Relaxation rate of a birth–death process with mate-limited reproduction

A count n = 0, 1, 2, … rises by one at rate b(n) = 100/(n² + 1) + n²/(n + 6) (cooperatively repressed production + mate-limited reproduction) and falls by one at rate d(n) = 6n (decay). Bound the generator's gap Δ, with no cut-off on n.

Bounds are rounded outwards (lower ones down, upper ones up), and the constant B in Hardy's inequality is rounded up. Percentages come from the printed bounds.

For any observable f, the differences f(n+1) − f(n) decay under a tridiagonal matrix whose row n is −d(n), a(n) = b(n) + d(n+1), −b(n+1). Constants drop out, so its lowest level is Δ. A positive trial vector with successive ratios v(n) gives Chen's Barta-type bound Δ ≥ inf κ(n), κ = a(n) − d(n)/v(n−1) − b(n+1)v(n).
With v = 1, κ = (5n⁶ + 75n⁵ + 391n⁴ + 897n³ + 3578n² + 10322n + 4692)/[(n + 7)(n + 6)(n² + 1)(n² + 2n + 2)], and runs 391/7, 499/14, 15.5, 809/85, 7.36, 6.42, …. Its infimum is the limit n → ∞, so Δ ≥ 5.
With v = 3/2, κ = (3n⁷ + 60n⁶ + 402n⁵ + 1124n⁴ + 1041n³ + 3236n² + 19642n + 5172)/[2(n + 7)(n + 6)(n² + 1)(n² + 2n + 2)], and runs 431/14, 767/28, 14, 1001/85, 12.3, 13.6, …. Its least value is at n = 3, so Δ ≥ 1001/85.

From π(n+1)/π(n) = b(n)/d(n+1), the equilibrium π runs 0.0047, 0.078, 0.326, 0.371, 0.170, 0.042, 0.0072, …, with median 3. Hardy's inequality gives Δ ≥ 1/(4B), where B is the largest product of a tail's probability and the resistance Σ1/(πb) between it and the median. From the unrounded π, the largest on each side are 0.408 × 0.150 for n ≤ 2 and 0.221 × 0.245 for n ≥ 4. So Δ ≥ 1/(4 × 0.0612) ≥ 4.08.

To force κ ≥ x, take p(n) = b(n+1)v(n) from the pivots p(n) = a(n) − x − b(n)d(n)/p(n−1):
n | b | d | a | p at x = 13.3, rounded down | at 13.4, up
0 | 100 | 0 | 106 | 92.7 | 92.6
1 | 351/7 | 6 | 435/7 | 45.5 | 45.5
2 | 20.5 | 12 | 38.5 | 19.7 | 19.7
3 | 11 | 18 | 35 | 11.6 | 11.6
4 | 636/85 | 24 | 3186/85 | 8.7 | 8.61
5 | 875/143 | 30 | 6023/143 | 7.71 | 7.4
6 | 211/37 | 36 | 1765/37 | 7.77 | 6.56
7 | 75/13 | 42 | 699/13 | – | 3.44
8 | 556/91 | 48 | 5470/91 | – | −38.5
As p(6) ≥ (4/3)b(7), continue with v = 4/3. Then κ(7 + j) − 13.3 ≥ (35j⁷ + 2041j⁶ + 48847j⁵ + 617131j⁴ + 4374948j³ + 16836378j² + 30138120j + 14599000)/[30(j + 13)(j + 14)(j² + 16j + 65)(j² + 14j + 50)] ≥ 0, so Δ ≥ 13.3. The pivot −38.5 shows that a finite block has a level at or below 13.4, so Δ ≤ 13.4.

The same two tests, with x optimized:
pivots kept | tail v | Δ ≥ | Δ ≤ | width over the best upper bound | seconds
2 | 14/9 | 11.78 | 56.2 | 333% | 0.3
3 | 14/9 | 11.78 | 29.9 | 136% | 0.4
5 | 3/2 | 13.18 | 15.5 | 17% | 0.4
7 | 13/10 | 13.3482 | 13.53 | 1.4% | 0.4
9 | 11/9 | 13.3520 | 13.3610 | 0.067% | 0.3
10 | 6/5 | 13.3521 | 13.3540 | 0.014% | 0.4
12 | 7/6 | 13.3522 | 13.3523 | <0.001% | 0.4

So 13.3522 ≤ Δ ≤ 13.3523, a width of under 0.001% of the upper bound. Hardy reaches 31% of that bound, and v = 3/2 reaches 88%. The test function n has ⟨b⟩/Var n ≈ 16.7/1.06, about 1.18 times that bound (uncertified).